Magnetization steps of spins 1/2 and 3/2 on a sawtooth chain of 5 triangles

Sites 1, 2, 3, 5, 7, 9, 10, 11 have spin s = 1/2; sites 4, 6, 8 have spin s = 3/2. H = Σ J Sᵢ·Sⱼ over 15 bonds:
J = 2 on 1–2, 2–3, 9–10, 10–11
J = 1 on 1–3, 3–4, 3–5, 4–5, 5–6, 5–7, 6–7, 7–8, 7–9, 8–9, 9–11
Bound the lowest energy E(S) of each total spin. With M the total Sᶻ, which M are provably the ground state's in H − hM?

Bounds on E(S) are rounded outwards (lower ones down, upper ones up), and the largest ε is rounded up. Gaps, steps and percentages come from the printed numbers.

The polarized state has E(17/2) = 4×0.5 + 5×0.25 + 6×0.75 = 7.75. A magnon Σ uᵢS⁻ᵢ lowers this by ε if εuᵢ = Σⱼ J sⱼ(uᵢ − uⱼ). Here Σⱼ J sⱼ is 1.5 on {1,11}, 2 on {2,10}, 3.5 on {3,9}, 1 on {4,6,8} and 4 on {5,7}, which leads to ε(ε − 4)(ε⁴ − (17/2)ε³ + (89/4)ε² − (159/8)ε + 85/16)(ε⁵ − (25/2)ε⁴ + (217/4)ε³ − (751/8)ε² + (855/16)ε − 25/4) = 0. The largest ε is just under 4.8178. With each spin split into 2s spins 1/2, magnons are bosons whose hard cores and SᶻSᶻ repulsion (J > 0) only raise the energy, so E(17/2 − k) ≥ 7.75 − 4.8178k, and ε is the saturation field.

For S = 9/2, split H − M into solvable pieces, whose minima add up to a lower bound. S(A) sums the spins on the sites A, and a ⊗ b → c gives the sizes of two spins and of their sum. M′ is a piece's own M:
  S₁·S₂ − M′ is least at 1/2 ⊗ 1/2 → 0: −3/4 − 1×0 = −3/4; likewise S₁₀·S₁₁
  (1/3) S₂·S₃ is least at 1/2 ⊗ 1/2 → 0: (1/3)×(−3/4) = −1/4; likewise S₉·S₁₀
  (1/3) S₃·S(2,4) is least at 1/2 ⊗ 2 → 3/2: (1/3)×(−3/2) = −1/2; likewise S₉·S(8,10)
  (1/3) S₃·S(2,5) is least at 1/2 ⊗ 1 → 1/2: (1/3)×(−1) = −1/3; likewise S₉·S(7,10)
  (1/6) S₅·S(4,6) is least at 1/2 ⊗ 3 → 5/2: (1/6)×(−2) = −1/3; likewise S₇·S(6,8)
  (1/6) S₅·S(4,6,7) is least at 1/2 ⊗ 7/2 → 3: (1/6)×(−9/4) = −3/8; likewise S₇·S(5,6,8)
  (1/2) S(1,2,3)² is least at spin 1/2: (1/2)×(3/4) = 3/8; likewise S(9,10,11)²
  (1/3) S(3,4,5)² − M′ is least at spin 1/2: (1/3)×(3/4) − 1×(1/2) = −1/4; likewise S(7,8,9)²
  (1/3) S(5,6,7)² is least at spin 1/2: (1/3)×(3/4) = 1/4
Bonds in several pieces get their full J: 2×1 = 2 on 1–2; 1 + 3×1/3 = 2 on 2–3; 2/3 + 1/3 = 1 on 3–4, 3–5; 2/3 + 2×1/6 = 1 on 4–5, 5–6, 5–7 (and bonds equivalent by symmetry). The pieces' fields total 1 on 1…5, 7…11; 0 on 6. The field missing on single spins costs at most 1×(3/2) = 3/2. Subtract the squares' s(s+1) terms, 15/2. The sum is −2×3/4 − 2×1/4 − 2×1/2 − 2×1/3 − 2×1/3 − 2×3/8 + 2×3/8 − 2×1/4 + 1/4 − 3/2 − 15/2 = −163/12, so at M = S, E(S) ≥ −163/12 + S.

A moment bound minimizes ⟨H⟩ requiring only ⟨O†O⟩ ≥ 0 for spin polynomials O of a given degree (at degree 3, scalars and vectors on connected sites), and that S² acts as S(S+1) in the moments used. From degree 2 it also uses two facts about a sector's lowest state: ⟨[H, Sᵢ·Sⱼ×Sₖ]⟩ = 0, and ⟨[O, [H, O]]⟩ ≥ 0 for O = Σ c Sᵢ·Sⱼ. At S = 9/2 the sizes are 30 (<0.1 s), 612 (0.9 s) and 1385 (3 s) moments. Certified bounds on E(S), with the pieces retuned for each S:
S | multiplets | magnons ≥ | pieces ≥ | degree 1 ≥ | degree 2 ≥ | degree 3 ≥ | trial ≤
15/2 | 10 | 2.932 | 2.750 | −5.144 | 2.906 | 2.932 | 2.933
13/2 | 47 | −1.886 | −2.250 | −7.977 | −1.300 | −1.241 | −1.238
11/2 | 140 | −6.704 | −6.084 | −10.032 | −4.692 | −4.610 | −4.604
9/2 | 300 | −11.522 | −9.084 | −11.371 | −7.192 | −7.161 | −7.157
7/2 | 492 | −16.339 | −9.950 | −12.062 | −8.212 | −8.094 | −8.070
5/2 | 628 | −21.157 | −10.250 | −12.286 | −8.990 | −8.983 | −8.981
3/2 | 604 | −25.975 | −10.250 | −12.234 | −8.766 | −8.731 | −8.725
1/2 | 374 | −30.793 | −10.250 | −11.925 | −8.409 | −8.378 | −8.375

Relative to the spectrum's width, about 7.75 + 8.981 = 16.731, the worst gaps to the trial energies are 134% for magnons (at S = 1/2), 12% for pieces (at S = 9/2), 48% for degree 1 (at S = 15/2), 0.85% for degree 2 (at S = 7/2) and 0.14% for degree 3 (at S = 7/2).

M = S is lowest wherever its trial energy − hS is below the lower bound − hS′ of every other spin S′. That proves these steps below saturation:
  M = 5/2 between h = 0 and −8.094 + 8.981 = 0.887
  M = 9/2 between h = −7.157 + 8.094 = 0.937 and −4.61 + 7.157 = 2.547
  M = 11/2 between h = −4.604 + 7.161 = 2.557 and −1.241 + 4.604 = 3.363
  M = 13/2 between h = −1.238 + 4.61 = 3.372 and 2.932 + 1.238 = 4.17
  M = 15/2 between h = 2.933 + 1.241 = 4.174 and 7.75 − 2.933 = 4.817
The widest of these, at 9/17 of the full M, spans 33% of the saturation field. With the upper and lower bounds swapped, the same test shows that S = 1/2 and 3/2 are never lowest at any h ≥ 0. The table leaves M = 7/2 undecided.